The ground-state spin of Cu₈Fe₄ as a 12-site fragment of the face-centred cubic lattice

Sites 1, 2, 5, 6, 7, 8, 11, 12 are Cu²⁺ (s = 1/2); sites 3, 4, 9, 10 are Fe³⁺ (s = 5/2). H = Σ J Sᵢ·Sⱼ over 23 bonds (model values, cm⁻¹):
J = 60 on 2–7, 2–8, 5–6, 5–11, 6–11, 7–8
J = 40 on 1–3, 2–3, 3–7, 3–8, 4–5, 4–8, 5–9, 5–10, 6–10, 8–9, 10–11, 10–12
J = 30 on 3–4, 3–9, 4–9, 4–10, 9–10
Without diagonalizing, which total spin from 0 to 14 has the least energy E(S)? M is the total Sᶻ.

Bounds, including those in the coupled state's steps, are rounded outwards (lower ones down, upper ones up). Differences and the percentage come from the printed bounds.

Lieb–Mattis fails on the loop 2–3–7–2, with its 3 antiferromagnetic bonds. A best collinear state turns 3, 5, 8, 10 down and frustrates 2–7, 3–8, 4–9, 5–10, 6–11, for an energy −1627.5 + 2×317.5 = −992.5 and |M| = 2.

S(A) sums the spins on the sites A, and a ⊗ b → c gives the sizes of two spins and of their sum. In a coupled state Sᵢ acts as gᵢS(A) (projection theorem), with g = 1 at first. Joining A to B adds the energy K times the product S(A)·S(B), where K = Σ J gᵢgⱼ over the bonds between them:
  Align S(2,7) to 1: g = 1/2, inner bonds 60×0.25 = 15.
  Align S(4,6,9,11,12) to 13/2: g = 1/13 for s = 1/2 and 5/13 for s = 5/2, inner bonds 30×6.25 + 60×0.25 = 202.5.
  Align S(5,10) to 3: g = 1/6 for s = 1/2 and 5/6 for s = 5/2, inner bonds 40×1.25 = 50.
  S(4,6,9,11,12) with S(5,10), 13/2 ⊗ 3 → 7/2: product (15.75 − 48.75 − 12)/2 = −22.5, K = 2×40×(1/6)×(5/13) + 2×30×(5/13)×(5/6) + 2×60×(1/13)×(1/6) + 3×40×(1/13)×(5/6) = 1310/39, energy −9825/13; g scales by (48.75 − 22.5)/15.75 = 5/3 and −2/3.
  S(2,7) with S(4,5,6,9,10,11,12), 1 ⊗ 7/2 → 9/2: product (24.75 − 2 − 15.75)/2 = 3.5, K = 0, energy 0; g scales by (2 + 3.5)/24.75 = 2/9 and 7/9.
  S(2,4,5,6,7,9,10,11,12) with S₈, 9/2 ⊗ 1/2 → 4: product (20 − 24.75 − 0.75)/2 = −2.75, K = 2×60×(1/9) + 2×40×(175/351) = 18680/351, energy < −146.35; g scales by (24.75 − 2.75)/20 = 11/10 and −1/10.
  S₁ with S(2,4…12), 1/2 ⊗ 4 → 9/2: product (24.75 − 0.75 − 20)/2 = 2, K = 0, energy 0; g scales by (0.75 + 2)/24.75 = 1/9 and 8/9.
  S(1,2,4…12) with S₃, 9/2 ⊗ 5/2 → 2: product (6 − 24.75 − 8.75)/2 = −13.75, K = 40×(1/9) + 2×40×(44/405) + 2×30×(1540/3159) + 40×(−4/45) > 38.8300, energy < −533.91.
So min E ≤ 15 + 202.5 + 50 − 9825/13 − 146.35 − 533.91 < −1168.5, with S = 2. A matrix-product state certifies E(2) ≤ −1188.4. Any sector with a lower bound above that is out.

Split H − 186M into solvable pieces, whose minima add up to a lower bound. M′ is a piece's own M:
  −2 S₄·S₉ is least at 5/2 ⊗ 5/2 → 5: 2×(−6.25) = −12.5
  24 S₃·S(1,2,7) − 48M′ is least at 5/2 ⊗ 3/2 → 1: 24×(−5.25) − 48×1 = −174; likewise S₁₀·S(6,11,12)
  6 S₃·S(1,2,4,7) − 21M′ is least at 5/2 ⊗ 4 → 5/2: 6×(−10) − 21×(5/2) = −112.5; likewise S₃·S(1,2,7,9), S₁₀·S(4,6,11,12) and S₁₀·S(6,9,11,12)
  4 S₃·S(1,2,7,8) − 6M′ is least at 5/2 ⊗ 2 → 1/2: 4×(−7) − 6×(1/2) = −31; likewise S₁₀·S(5,6,11,12)
  4 S₅·S(4,9,10) is least at 1/2 ⊗ 15/2 → 7: 4×(−4.25) = −17; likewise S₈·S(3,4,9)
  30 S(2,7,8)² − 90M′ is least at spin 1/2: 30×0.75 − 90×(1/2) = −22.5; likewise S(5,6,11)²
  4 S(3,4,8)² − 18M′ is least at spin 3/2: 4×3.75 − 18×(3/2) = −12; likewise S(3,8,9)², S(4,5,10)² and S(5,9,10)²
  8 S(3,4,8,9)² − 54M′ is least at spin 3: 8×12 − 54×3 = −66; likewise S(4,5,9,10)²
  12 S(4,9)·S(5,8) is least at 5 ⊗ 1 → 4: 12×(−6) = −72
Bonds in several pieces get their full J: 24 + 2×6 + 4 = 40 on 1–3, 2–3; 16 + 8 + 6 = 30 on 3–4; 16 + 2×8 + 2×4 = 40 on 3–8; 16 + 12 + 8 + 4 = 40 on 4–5; 2×16 − 2 = 30 on 4–9 (and bonds equivalent by symmetry). The pieces' fields total 48 + 2×21 + 6 = 96 on 1, 12; 90 + 48 + 2×21 + 6 = 186 on 2, 6, 7, 11; 54 + 48 + 2×21 + 2×18 + 6 = 186 on 3, 10; 2×54 + 2×21 + 2×18 = 186 on 4, 9; 90 + 54 + 2×18 + 6 = 186 on 5, 8. The field missing on single spins costs at most 2×90×(1/2) = 90. Subtract the squares' s(s+1) terms, 859. The sum is −12.5 − 2×174 − 4×112.5 − 2×31 − 2×17 − 2×22.5 − 4×12 − 2×66 − 72 − 90 − 859 = −2152.5, so at M = S, E(S) ≥ −2152.5 + 186S. That reaches −1188.4 at S ≈ 5.18, and excludes S ≥ 6.

A moment bound minimizes ⟨H⟩ requiring only ⟨O†O⟩ ≥ 0 for spin polynomials O of a given degree (at degree 3, scalars and vectors on connected sites), and that S² acts as S(S+1) in the moments used. Optimality adds two facts about a sector's lowest state: ⟨[H, Sᵢ·Sⱼ×Sₖ]⟩ = 0, and ⟨[O, [H, O]]⟩ ≥ 0 for O = Σ c Sᵢ·Sⱼ. Certified bounds on E(S) (costs are for S = 2), with a dash where one wasn't run:
S | multiplets | degree 1 (22 moments, <0.1 s) ≥ | degree 2 (367, 0.3 s) ≥ | + optimality (367, 0.5 s) ≥ | + degree 3 (1438, 3 s) ≥ | trial ≤
0 | 1116 | −1381.9 | −1083.2 | – | – | –
1 | 3138 | −1526.8 | −1149.5 | −1149.2 | −1148.6 | −1148.5
2 | 4614 | −1620.8 | −1189.0 | −1188.8 | −1188.5 | −1188.4
3 | 5380 | −1697.3 | −1110.8 | −1109.9 | −1108.4 | −1108.2
4 | 5420 | −1597.3 | −1005.3 | – | – | –
5 | 4840 | −1472.0 | −873.0 | – | – | –
The spins not listed are already excluded.

Degree 1 removes none; degree 2 removes S = 0, 1, 3, 4 and 5. E(2) is enclosed to 0.1 cm⁻¹ (0.0084% of 1188.4). So the ground state has S = 2, as the collinear state suggests. The lowest level of another spin lies between −1148.6 + 1188.4 = 39.8 and −1148.5 + 1188.5 = 40 cm⁻¹ higher.

Uncertified mean ⟨Sᶻᵢ⟩ at M = S = 2 in the last relaxation (trial state in brackets): 0.39 (0.39) on {1,12}, 0.37 (0.37) on {2,6,7,11}, −1.64 (−1.64) on {3,10}, 1.82 (1.82) on {4,9}, −0.32 (−0.32) on {5,8}. Over all sites they add up to M, apart from rounding.